A band-filling lower bound for the Hubbard model on the ruby lattice at n = 1/4

Spin-½ electrons move on an infinite two-dimensional lattice with sites A, B, C, D, E and F in each cell. Each cell's bonds, with the far end's cell offset in brackets, are of two types:
  α: A–B, A–F, B–C, C–D, D–E, E–F
  β: A–C(1,0), F–D(1,0), A–E(0,1), B–D(0,1), E–C(1,−1), F–B(1,−1)
Each site has four bonds.

  H = −Σ_bonds t T_ij + Σ_sites U d_i,

with T_ij = Σ_σ (c†_iσ c_jσ + h.c.), n_i = n_i↑ + n_i↓ and d_i = n_i↑ n_i↓. Here t = 1 and U = 2. There are n = 1/4 electrons per site, or 3/2 per cell, and e is the ground-state energy per site. How well does Pauli's principle for the Hubbard operators bound e?

Bounds are rounded outwards (lower ones down, upper ones up). Gaps come from the printed numbers.

All sites are equivalent, so a ground state averaged over lattice symmetries and spin rotations has ⟨n_iσ⟩ = 1/8. Split c_σ into ξ_σ = c_σ(1 − n_−σ) and η_σ = c_σ n_−σ. Their mean anticommutators are 7/8 and 1/8, with no cross term. On a site Σ_σ η†η = 2d and ξ†η = 0, so for any μ and λ, H − μN is a quadratic form in (ξ, η). Each level ε of the hopping matrix gives it the block [[ε − μ, ε − λ], [ε − λ, ε − μ + 1]]. Since 0 ≤ A†A ≤ {A, A†} for any sum A of these operators, the matching block of occupations lies between 0 and diag(7/8, 1/8). Its least energy f is the sum of the negative eigenvalues of that diagonal matrix times the form's block. They solve E² − τE + D = 0, with τ the product's trace and D its determinant. With both spins,
  e ≥ 0.25μ + 2 avg f(ε),
where avg is the mean over the levels.

At wave vector k the levels solve ε⁶ − 12ε⁴ + (4 + 4 cos k₁ + 4 cos k₂ + 4 cos(k₁ − k₂))ε³ + (24 − 8 cos k₁ − 8 cos k₂ − 8 cos(k₁ − k₂))ε² − 6 + 4 cos k₁ + 4 cos k₂ + 2 cos 2k₁ − 4 cos(k₁ + k₂) + 4 cos(k₁ − k₂) + 2 cos 2k₂ − 4 cos(2k₁ − k₂) − 4 cos(k₁ − 2k₂) + 2 cos(2k₁ − 2k₂) = 0. Let w sum the products of t over the walks of j steps from A to each site. By j:
    1: 1 on B, F, E(0,1), C(1,0). Σw² = 4.
    2: 4 on A; 2 on D(0,1), D(1,0); 1 on F(−1,1), C, E, E(0,1), F(0,1), B(1,−1), B(1,0), C(1,0). Σw² = 32.
    3: 8 on 4 sites; 2 on 13 sites including the start; 1 on 6 sites. Σw² = 314.
    4: 32 on A; 20 on D(0,1), D(1,0); 14 on E(0,1), C(1,0); 13 on 6 sites; 6 on B, F; 4 on 3 sites; 3 on 12 sites; 2 on 6 sites; 1 on 6 sites. Σw² = 3488.
    5: 79 on E(0,1), C(1,0); 78 on B, F; 40 on A; 36 on D(0,1), D(1,0); 33 on 4 sites; 32 on D, D(1,1); 30 on 4 sites; 20 on 6 sites; 11 on C, E; 7 on 4 sites; 6 on F(−1,2), B(2,−1); 5 on 6 sites; 4 on 10 sites; 3 on 8 sites; 1 on 6 sites. Σw² = 42144.
    6: 314 on A; 220 on D(0,1), D(1,0); 188 on E(0,1), C(1,0); 164 on 4 sites; 160 on C, E; 120 on B, F; 80 on D(1,1); 74 on A(−1,1), A(1,−1); 68 on 4 sites; 60 on 8 sites; 50 on 4 sites; 40 on D(−1,1), D(1,−1); 32 on 3 sites; 28 on 4 sites; 16 on 4 sites; 12 on D(−1,2), D(2,−1); 8 on 12 sites; 6 on 6 sites; 4 on 14 sites; 1 on 6 sites. Σw² = 540250.
The moment M_j = avg ε^j is (−1)^j w at the start, and M_2j = Σw². These and longer walks give M_1 = 0, M_2 = 4, M_3 = −2, M_4 = 32, M_5 = −40, M_6 = 314, M_7 = −616 and M_8 = 3488.

A site's |t| add up to 4, so x = ε/4 lies in [−1, 1], and any polynomial p(x) ≤ f there gives a bound. It suffices that p ≤ 0, p ≤ τ and p² − τp + D ≥ 0, which exact root isolation confirms. The mean of x^j is M_j/4^j, shown rounded where it is long.
  μ = −4, λ = −4: τ = ε + 4.125, D = 0.109375ε + 0.4375, p = −0.001, and −1 + 2(−0.001) gives e ≥ −1.0020.
  μ = −2.6, λ = −3: τ = ε + 2.725, D = 0.021875ε + 0.039375, p = −0.91x⁴ + 0.633x³ + 0.106x² − 0.075x − 0.013, and −0.65 + 2(−0.013 + 0.106 × 0.25 + 0.633 × (−0.031250) − 0.91 × 0.125) gives e ≥ −0.8901.
  μ = −2.9, λ = −3.3: τ = ε + 3.025, D = 0.021875ε + 147/3200, p = −0.839x⁶ + 0.735x⁵ + 0.167x⁴ − 0.206x³ − 0.004x² + 0.012x − 0.002, and −0.725 + 2(−0.002 − 0.004 × 0.25 − 0.206 × (−0.031250) + 0.167 × 0.125 + 0.735 × (−5/128) − 0.839 × 0.076660) gives e ≥ −0.8625.
For the last, with each entry rounded from its exact value:
ε | τ | D | roots | f | p
−4 | −0.975 | −0.042 | −1.016, 0.041 | −1.016 | −1.219
−3 | 0.025 | −0.020 | −0.128, 0.153 | −0.128 | −0.197
−2 | 1.025 | 0.002 | 0.002, 1.023 | 0 | −0.009
−1 | 2.025 | 0.024 | 0.012, 2.013 | 0 | −0.002
0 | 3.025 | 0.046 | 0.015, 3.010 | 0 | −0.002
1 | 4.025 | 0.068 | 0.017, 4.008 | 0 | −0.001
2 | 5.025 | 0.090 | 0.018, 5.007 | 0 | −0.002
3 | 6.025 | 0.112 | 0.019, 6.006 | 0 | −0.004
4 | 7.025 | 0.133 | 0.019, 7.006 | 0 | −0.137

Upper bounds come from trial states. Uncorrelated sites, filled at random so as to minimize just the on-site terms, have energy 0. A Hartree–Fock state with no appreciable local spins and about equal densities on all sites gives e ≤ −0.8142. Separate strips holding 11/12 of the bonds, in matrix-product states of bond dimension 50, give e ≤ −0.7869. A gap is the distance from a lower bound to −0.8142, relative to the energy 0.8142 gained over the uncorrelated sites.

Higher degrees use longer walks:
highest degree allowed | μ | λ | lower bound | gap | seconds
2 | −4 | −4 | −1.0020 | 23% | 0.2
4 | −2.6 | −3 | −0.8901 | 9.3% | 0.1
6 | −2.9 | −3.3 | −0.8625 | 5.9% | 0.2
8 | −2.69 | −3.1 | −0.8548 | 5.0% | 0.1
12 | −2.75 | −3.13 | −0.8425 | 3.5% | 0.3
16 | −2.76 | −3.12 | −0.8400 | 3.2% | 0.3
24 | −2.8 | −3.12 | −0.8376 | 2.9% | 0.7

Bounding the two parts of H separately gives −0.8498 for the free band (at degree 24) and 0 for the on-site term, a gap of 4.4%. With λ = μ, so that no multiple of ξ†η = 0 is added to H − μ Σ c†c, degree 24 gives −0.8467 in place of −0.8376.

Anderson's bound instead spreads one cell of H − μN over equivalent terms of an operator h on the sites A00 B00 F00 D01 E01 C10, numbered from 1, and takes its lowest level over all particle numbers. Sites are named by position, so B10 is site B of cell (1,0). The best weights, at μ = −3.72, round to
  h = −2.41 T_12 − 2.1 T_13 − 1.49 T_45 − 2.42 T_15 − 1.67 T_16 − 1.06 T_24 − 0.85 T_56 + 4.44 d_1 + 1.71 d_2 + 0.96 d_3 + 1.21 d_4 + 2.42 d_5 + 1.26 d_6 + 8.09 n_1 + 3.21 n_2 + 1.92 n_3 + 2.35 n_4 + 4.44 n_5 + 2.31 n_6.
With 0, 1, 2, … electrons the lowest levels are about 0.00, −0.282, −0.282, 1.45, 3.58, 6.09, 9.11, 13.01, 17.68, 23.47, 30.19, 42.13, 56.64. The proved minimum gives e ≥ [−0.2825 − 3.72 × 1.5]/6 ≥ −0.9771.
Below, n varies, and new upper bounds are from mean-field states.
n | separate parts | degree 24 | cluster | upper bound
1/4 | −0.8498 | −0.8376 | −0.9771 | −0.8142
1/2 | −1.3837 | −1.3046 | −1.5062 | −1.2535
3/4 | −1.6104 | −1.4254 | −1.6372 | −1.3188
1 | −1.6680 | −1.2934 | −1.5531 | −1.1565
The cluster never beats the degree-24 bound here.

Result: −0.8376 ≤ e ≤ −0.8142, a gap of 2.9%. The lower bound comes from band filling at degree 24, by a separate certificate that is not shown.